⁶³Ni in the p3/2–f5/2–p1/2–g9/2 shell model with a quadrupole force, spin 5/2

⁶³Ni is modelled as seven neutrons outside an inert ⁵⁶Ni core, in the finite basis of the orbits 1p3/2, 0f5/2, 1p1/2 and 0g9/2 at ε = 0, 0.8, 1.1 and 3.5 MeV. They interact only through the force −0.05 MeV·(r₁r₂/b²)² P₂(cos θ₁₂) between distinct nucleons, for oscillator orbitals of length b. Bound E, the lowest of the 1,266 levels with spin I = 5/2 and either parity.

Bounds are rounded outwards (lower ones down, upper ones up). Gaps come from the printed numbers.

Some diagonal elements of the interaction V, in MeV:
p3/2–p3/2, J = 0, 2: −0.203, 0.121
p3/2–f5/2, J = 1…4: −0.150, −0.004, 0.154, −0.041
p3/2–p1/2, J = 1, 2: 0.203, 0.041
f5/2–f5/2, J = 0, 2, 4: −0.231, −0.023, 0.116
f5/2–p1/2, J = 2, 3: −0.028, 0.140
p1/2–p1/2, J = 0: 0
Between J = 0 pairs in p3/2, f5/2, p1/2, g9/2, V ≈ [−0.203, −0.049, −0.286, 0; −0.049, −0.231, −0.242, 0; −0.286, −0.242, 0, 0; 0, 0, 0, −0.367].

Average over all determinants of (p3/2)⁴ (f5/2)³. Pair counts times means of the unrounded V are 6·0.0675 for p3/2–p3/2, 12·0.0100 for p3/2–f5/2 and 3·0.0463 for f5/2–f5/2. With Σε = 2.4, this centroid, taken without regard to spin, is 3.06.

H is the sum over 21 pairs of V + (ε₁ + ε₂)/6, whose lowest eigenvalues are at least −0.375 (J = 0⁺), −0.171 (J = 2⁺), −0.017 (J = 1⁺) and 0.006 (J = 0⁺). So E ≥ 21·(−0.375) ≥ −7.88. By Sasaki's bound one pair state holds at most (7 − 1)/2 = 3 pairs, so filling the multiplets gives E ≥ 3·(−0.375) + 15·(−0.171) + 3·(−0.017) ≥ −3.75.

Minimizing ⟨H⟩ over two-body density matrices that obey necessary conditions gives a lower bound. Coupled to good angular momentum, the matrix has 65 entries, with ⟨I²⟩ = 35/4 (which fixes the spin only on average). D, Q and G require ⟨O†O⟩ ≥ 0 for O = aa, a†a† and a†a, and T1 and T2 require ⟨O†O + OO†⟩ ≥ 0 for a†a†a† and a†a†a, in blocks labelled by the rank and parity of O. Where a row's optimum clearly violates a block not yet imposed, one is named.
conditions | blocks, largest size | E ≥ | gap | violated eigenvalue | time
D | 13, 6 | −4.109 | 2364% | G(1⁺): −5.0 | 20 ms
DQ | 26, 6 | −1.606 | 1503% | G(1⁺): −2.5 | 40 ms
DG | 29, 9 | 2.502 | 92% | Q(2⁺): −0.090 | 50 ms
DQG | 42, 9 | 2.562 | 71% | T2(5/2⁻): −0.091 | 80 ms
+T1 | 63, 16 | 2.655 | 39% | T2(5/2⁻): −0.028 | 0.2 s
+T2 | 88, 50 | 2.693 | 26% | – | 1 s
From above, diagonalization in the better parity sector (5,981 states, 0.2 s) gives 2.769. So 2.693 ≤ E ≤ 2.769 MeV, with the lower bound from the +T2 row, whose own certificate isn't printed. Gaps to that upper bound are shares of 0.291 MeV, the trial state's gain below the centroid.

In the trial state, the DQG certificate's squares make up its gap of 0.207 MeV (G 73%, Q 22%, D 5%). Of its 16 G blocks, these matter most. Listed, from unrounded values, are the lowest eigenvalue at the DQ optimum, the MeV lost if the block is dropped, and its squares' value in the trial state.
block | eigenvalue | loss | value
(1⁺) | −2.50 | 0.30 | 0.03
(3⁺) | −2.50 | 0.086 | 0.06
(2⁺) | −2.50 | 0.063 | 0.05

The orbits' occupations (uncertified), and the number of pairs in the fullest J = 0 state:
optimum | p3/2 | f5/2 | p1/2 | g9/2 | pairs
DQ | 2.00 | 3.00 | 1.00 | 1.00 | 15.28
DQG | 3.69 | 3.09 | 0.22 | <0.001 | 0.98
+T1 | 3.80 | 3.05 | 0.15 | <0.001 | 0.98
+T2 | 3.84 | 3.03 | 0.13 | <0.001 | 0.98
diagonalization | 3.89 | 3.02 | 0.09 | 0 | 0.98

With ⟨H⟩ ≤ 2.77 added, the last rung proves that the lowest state has, on average, 3.52 to 3.99 nucleons in p3/2, 2.78 to 3.35 in f5/2, 0.01 to 0.37 in p1/2 and 0.00 to 0.08 in g9/2.